Width of the third band of the optical superlattice 6 cos 4x − 10 cos 8x + 15 cos 10x

An atom on the infinite line has H = −d²/dx² + V with V = 6 cos 4x − 10 cos 8x + 15 cos 10x, of period π, in recoil units. Bound the width of band 3, counting the lowest as 1.

Bounds are rounded outwards (lower ones down, upper ones up). Percentages, and bounds on the width for this V, come from the printed numbers.

V is even, so by Floquet theory gap n lies between the levels aₙ and bₙ that grow out of cos nx and sin nx. Band 3 runs from max(a₂, b₂) to min(a₃, b₃), and bounding all four as below shows that these are a₂ and b₃. Subdividing the period proves V ≥ v = −25.2, against −31 from the amplitudes alone.

a₂ is the second level among 1, cos 2x, cos 4x, …, where
V × 1 = 6 cos 4x − 10 cos 8x + 15 cos 10x
V cos 2x = 3 cos 2x − 2 cos 6x + 7.5 cos 8x − 5 cos 10x + 7.5 cos 12x
V cos 4x = 3 − 5 cos 4x + 7.5 cos 6x + 3 cos 8x − 5 cos 12x + 7.5 cos 14x
V cos 6x = −2 cos 2x + 7.5 cos 4x + 3 cos 10x − 5 cos 14x + 7.5 cos 16x
V cos 8x = −5 + 7.5 cos 2x + 3 cos 4x + 3 cos 12x − 5 cos 16x + 7.5 cos 18x
Twice the mean of f(H − E)g, for f and g up to cos 8x, is the matrix

  [−2E, 0, 6, 0, −10]
  [0, 7 − E, 0, −2, 7.5]
  [6, 0, 11 − E, 7.5, 3]
  [0, −2, 7.5, 36 − E, 0]
  [−10, 7.5, 3, 0, 64 − E]

At E = 6 its pivots in Gaussian elimination (exact in sign) are −12.0, 1.00, 8.00, 19.0 and −5.43. As two are negative, min–max gives a₂ < 6. On the omitted waves H − E ≥ q² + v − E, where q ≥ 10 is the wave number. So the Schur complement is at least the matrix minus Σ uuᵀ/(q² + v − E), with u each wave's column of couplings. For the lower bound take E = 5.1:

omitted | u | denominator
cos 10x | (15, −5, 0, 3, 0) | 100 − 25.2 − 5.1 = 69.7
cos 12x | (0, 7.5, −5, 0, 3) | 144 − 25.2 − 5.1 = 113.7
cos 14x | (0, 0, 7.5, −5, 0) | 196 − 25.2 − 5.1 = 165.7
cos 16x | (0, 0, 0, 7.5, −5) | 256 − 25.2 − 5.1 = 225.7
cos 18x | (0, 0, 0, 0, 7.5) | 324 − 25.2 − 5.1 = 293.7

The entries that change are
(1, 1): −10.2 − 225/69.7 ≈ −13.4281
(1, 2): 0 + 75/69.7 ≈ 1.0760
(1, 4): 0 − 45/69.7 ≈ −0.6456
(2, 2): 1.9 − 25/69.7 − 56.25/113.7 ≈ 1.0466
(2, 3): 0 + 37.5/113.7 ≈ 0.3298
(2, 4): −2 + 15/69.7 ≈ −1.7848
(2, 5): 7.5 − 22.5/113.7 ≈ 7.3021
(3, 3): 5.9 − 25/113.7 − 56.25/165.7 ≈ 5.3407
(3, 4): 7.5 + 37.5/165.7 ≈ 7.7263
(3, 5): 3 + 15/113.7 ≈ 3.1319
(4, 4): 30.9 − 9/69.7 − 25/165.7 − 56.25/225.7 ≈ 30.3708
(4, 5): 0 + 37.5/225.7 ≈ 0.1661
(5, 5): 58.9 − 9/113.7 − 25/225.7 − 56.25/293.7 ≈ 58.5186

The pivots become −13.4, 1.13, 7.44, 17.1 and 4.45. As only one is negative, a₂ ≥ 5.1.

b₃ is the second level among sin x, sin 3x, sin 5x, …, where
V sin x = −3 sin 3x + 3 sin 5x + 5 sin 7x − 12.5 sin 9x + 7.5 sin 11x
V sin 3x = −3 sin x + 5 sin 5x − 4.5 sin 7x − 5 sin 11x + 7.5 sin 13x
V sin 5x = 3 sin x + 5 sin 3x − 7.5 sin 5x + 3 sin 9x − 5 sin 13x + 7.5 sin 15x
V sin 7x = 5 sin x − 4.5 sin 3x + 3 sin 11x − 5 sin 15x + 7.5 sin 17x
V sin 9x = −12.5 sin x + 3 sin 5x + 3 sin 13x − 5 sin 17x + 7.5 sin 19x
Up to sin 9x the matrix is

  [1 − E, −3, 3, 5, −12.5]
  [−3, 9 − E, 5, −4.5, 0]
  [3, 5, 17.5 − E, 0, 3]
  [5, −4.5, 0, 49 − E, 0]
  [−12.5, 0, 3, 0, 81 − E]

At E = 7.7 its pivots are −6.70, 2.64, 6.08, 5.88 and −35.5. As two are negative, b₃ < 7.7. For the lower bound take E = 6.6:

omitted | u | denominator
sin 11x | (7.5, −5, 0, 3, 0) | 121 − 25.2 − 6.6 = 89.2
sin 13x | (0, 7.5, −5, 0, 3) | 169 − 25.2 − 6.6 = 137.2
sin 15x | (0, 0, 7.5, −5, 0) | 225 − 25.2 − 6.6 = 193.2
sin 17x | (0, 0, 0, 7.5, −5) | 289 − 25.2 − 6.6 = 257.2
sin 19x | (0, 0, 0, 0, 7.5) | 361 − 25.2 − 6.6 = 329.2

The entries that change are
(1, 1): −5.6 − 56.25/89.2 ≈ −6.2306
(1, 2): −3 + 37.5/89.2 ≈ −2.5796
(1, 4): 5 − 22.5/89.2 ≈ 4.7478
(2, 2): 2.4 − 25/89.2 − 56.25/137.2 ≈ 1.7097
(2, 3): 5 + 37.5/137.2 ≈ 5.2733
(2, 4): −4.5 + 15/89.2 ≈ −4.3318
(2, 5): 0 − 22.5/137.2 ≈ −0.1640
(3, 3): 10.9 − 25/137.2 − 56.25/193.2 ≈ 10.4266
(3, 4): 0 + 37.5/193.2 ≈ 0.1941
(3, 5): 3 + 15/137.2 ≈ 3.1093
(4, 4): 42.4 − 9/89.2 − 25/193.2 − 56.25/257.2 ≈ 41.9510
(4, 5): 0 + 37.5/257.2 ≈ 0.1458
(5, 5): 74.4 − 9/137.2 − 25/257.2 − 56.25/329.2 ≈ 74.0663

The pivots become −6.23, 2.78, 6.02, 8.87 and 20.1. As only one is negative, b₃ ≥ 6.6.

So 0.6 ≤ b₃ − a₂ ≤ 2.6. With other numbers of waves in each sector:

waves | a₂ | b₃ | uncertainty/width | time
2 | [−10, 8] | [−1, 11] | 1974% | 2 ms
3 | [2.6, 7.1] | [5.6, 8.7] | 500% | 2 ms
4 | [4.6, 6.9] | [6.5, 7.9] | 243% | 2 ms
5 | [5.14, 5.94] | [6.6, 7.7] | 125% | 2 ms
6 | [5.20, 5.78] | [6.75, 7.28] | 73% | 3 ms
7 | [5.306, 5.338] | [6.824, 6.877] | 5.6% | 2 ms
8 | [5.309, 5.320] | [6.8297, 6.8365] | 1.2% | 2 ms
9 | [5.3099, 5.3145] | [6.8301, 6.8326] | 0.47% | 2 ms
10 | [5.3102, 5.3117] | [6.8302, 6.8317] | 0.20% | 2 ms
11 | [5.31026, 5.31078] | [6.83028, 6.83069] | 0.061% | 3 ms
12 | [5.310292, 5.310315] | [6.830300, 6.830326] | 0.0032% | 3 ms
13 | [5.3102936, 5.3102985] | [6.8303012, 6.8303036] | 0.00048% | 3 ms

The width therefore lies in [1.5200027, 1.5200100], about 30% of the free value 9 − 4.

A band's Wannier function is centred on x = 0 if its two edges have the same parity, and on π/2 otherwise (Kohn, Zak). Certified with up to 24 waves, and rounded outwards:

band | bottom | top | centre
1 | a₀ ≥ −3.70 | b₁ ≤ −3.35 | π/2
2 | a₁ ≥ −2.97 | b₂ ≤ −2.49 | π/2
3 | a₂ ≥ 5.31 | b₃ ≤ 6.84 | π/2
4 | a₃ ≥ 7.94 | a₄ ≤ 10.08 | 0
5 | b₄ ≥ 18.01 | b₅ ≤ 19.59 | 0

Changing one amplitude:

amplitude of cos 10x | width of band 3
−15 | [1.52, 1.53]
0 | [2.35, 2.36]
7.5 | [2.01, 2.02]
15 | [1.52, 1.53]
30 | [0.509, 0.510]
45 | [0.102, 0.103]